Weighted Anderson clusters for the spin-½ Heisenberg two-leg ladder with four-spin exchange

Each cell n ∈ ℤ has spins aₙ and bₙ of length ½ (ħ = 1), and

H = Σₙ [−aₙ·aₙ₊₁ − bₙ·bₙ₊₁ + aₙ·bₙ + (aₙ·aₙ₊₁)(bₙ·bₙ₊₁)].

Bound the ground-state energy per cell, e, by sharing each coupling among its copies in a finite cluster, equally and then optimally.

Gaps come from the printed, rounded bounds.

If the translates of K add up to H, then e is at least K's lowest level. All bounds are verified and rounded outwards. On the consecutive sites a₁, b₁, a₂, b₂ (written a₁…b₂), equal shares give

K = −a₁·a₂ − b₁·b₂ + (1/2) (a₁·b₁ + a₂·b₂) + (a₁·a₂)(b₁·b₂).

For total spin 0, with a₁ + b₁ of length 0 or 1, the matrix is [[−9/16, 5√3/8], [5√3/8, 27/16]]. The sectors of K begin at (9 − 4√39)/16 ≈ −0.999 for total spin 0 (2 multiplets), −0.6875 for 1 (3) and −0.1875 for 2 (1). So e ≥ −0.999.

On a₁…a₃, equal shares give

K = −(1/2) (a₁·a₂ + a₂·a₃) − b₁·b₂ + (1/2) (a₁·b₁ + a₂·b₂) + (a₁·a₂)(b₁·b₂).

The sectors of K begin at −0.9513 for total spin ½ (5 multiplets), −0.656 for 3/2 (4) and −0.1875 for 5/2 (1). So e ≥ −0.952.

The lowest multiplet has ⟨a₁·a₂⟩ = 0.219 and ⟨a₂·a₃⟩ = 0.199; ⟨a₁·b₁⟩ = −0.615 and ⟨a₂·b₂⟩ = −0.567. To first order, moving part of a positive coupling to a copy with a higher mean, or of a negative coupling to a copy with a lower mean, raises the level. Optimizing and rounding gives

K = −a₂·a₃ − b₁·b₂ + 0.25 a₁·b₁ + 0.75 a₂·b₂ + (a₁·a₂)(b₁·b₂).

The sectors of K begin at −0.9375 for total spin ½, −0.773 for 3/2 and −0.1875 for 5/2. So e ≥ −0.9375.

Matrix-product states of bond dimension χ give e ≤ −0.825 (χ = 2), −0.886 (χ = 4), −0.8986 (χ = 8) and −0.8989 (χ = 16 to 48). For 13 of the 21 clusters tried, picked by their results, the table has the lower bound with equal shares, that level's total spin, and the bound with optimized shares. A gap is the distance to −0.8989 as a fraction of |e| ≈ 0.8989.

cluster | spins | states | equal shares | total spin | gap | optimized | gap | time
a₁…b₂ | 4 | 16 | −0.999 | 0 | 11% | −0.999 | 11% | 0.01 s
a₁…a₃ | 5 | 32 | −0.952 | ½ | 5.9% | −0.9375 | 4.3% | 0.03 s
b₁…a₄ | 6 | 64 | −0.9375 | 0 | 4.3% | −0.9375 | 4.3% | 0.02 s
a₁…a₄ | 7 | 128 | −0.933 | ½ | 3.8% | −0.918 | 2.1% | 0.08 s
a₁…b₄ | 8 | 256 | −0.943 | 0 | 4.9% | −0.917 | 2.0% | 0.2 s
a₁…a₅ | 9 | 512 | −0.924 | ½ | 2.8% | −0.9080 | 1.0% | 0.4 s
a₁…b₅ | 10 | 1024 | −0.933 | 0 | 3.8% | −0.9073 | 0.93% | 0.7 s
a₁…a₆ | 11 | 2048 | −0.919 | ½ | 2.2% | −0.9037 | 0.53% | 3 s
a₁…b₆ | 12 | 4096 | −0.927 | 0 | 3.1% | −0.9032 | 0.48% | 8 s
b₁…a₇ | 12 | 4096 | −0.9077 | 0 | 0.98% | −0.9036 | 0.52% | 7 s
b₁…b₇ | 13 | 8192 | −0.915 | ½ | 1.8% | −0.9016 (unconverged) | 0.30% | 9 s
a₁…b₇ | 14 | 16384 | −0.923 | 0 | 2.7% | −0.9016 (unconverged) | 0.30% | 12 s
b₁…a₈ | 14 | 16384 | −0.9053 | 0 | 0.71% | −0.9017 (unconverged) | 0.31% | 16 s

So −0.9016 ≤ e ≤ −0.8989. The lower bound comes from the row b₁…b₇, by a separate certificate that is not printed. Optimized, a₁…a₆ already beats the −0.9053 of 14 spins with equal shares. On a₁…a₆ optimizing gains 0.0153. With the rest kept equal, reweighting aₙ·aₙ₊₁ and bₙ·bₙ₊₁ alone recovers 1% of the unrounded gain; aₙ·bₙ alone, 68%; (aₙ·aₙ₊₁)(bₙ·bₙ₊₁) alone, 6% (separate gains need not add up).

On a₁…b₆, the rounded shares below, listed from left to right, prove e ≥ −0.9033. This cluster's −0.9032 in the table above uses the shares before rounding. At the optimum, some state of the lowest level gives all copies of a term one mean. The means are uncertified.

term | copies' means at equal shares | new shares | common mean at the optimum | trial state
aₙ·aₙ₊₁ | 0.21, 0.20, 0.21, 0.20, 0.21 | −0.1, −0.25, −0.34, −0.23, −0.08 | 0.202 | 0.195
bₙ·bₙ₊₁ | 0.21, 0.20, 0.21, 0.20, 0.21 | −0.1, −0.26, −0.33, −0.23, −0.08 | 0.202 | 0.195
aₙ·bₙ | −0.64, −0.56, −0.56, −0.56, −0.56, −0.64 | 0, 0.19, 0.34, 0.33, 0.15, −0.01 | −0.575 | −0.584
(aₙ·aₙ₊₁)(bₙ·bₙ₊₁) | 0.08, 0.07, 0.07, 0.07, 0.08 | 0.01, 0.35, 0.35, 0.31, −0.02 | 0.075 | 0.075

Periodic rings have the uncertified energies per cell −0.9032 for 6 cells (below [−0.9016, −0.8989]), −0.9012 for 7 (inside) and −0.9002 for 8 (inside).

With coupling J on (aₙ·aₙ₊₁)(bₙ·bₙ₊₁), the cluster a₁…a₃ has these rounded best shares. The upper bounds use χ ≤ 16.

J | equal-share bound | shares of aₙ·aₙ₊₁ | aₙ·bₙ | e ≥ | e ≤
0.25 | −1.008 | −0.25, −0.75 | 0.25, 0.75 | −0.998 | −0.957
0.5 | −0.989 | 0, −1 | 0.25, 0.75 | −0.978 | −0.937
1.5 | −0.916 | −0.08, −0.92 | 0.26, 0.74 | −0.901 | −0.862
2 | −0.882 | −0.2, −0.8 | 0.28, 0.72 | −0.866 | −0.828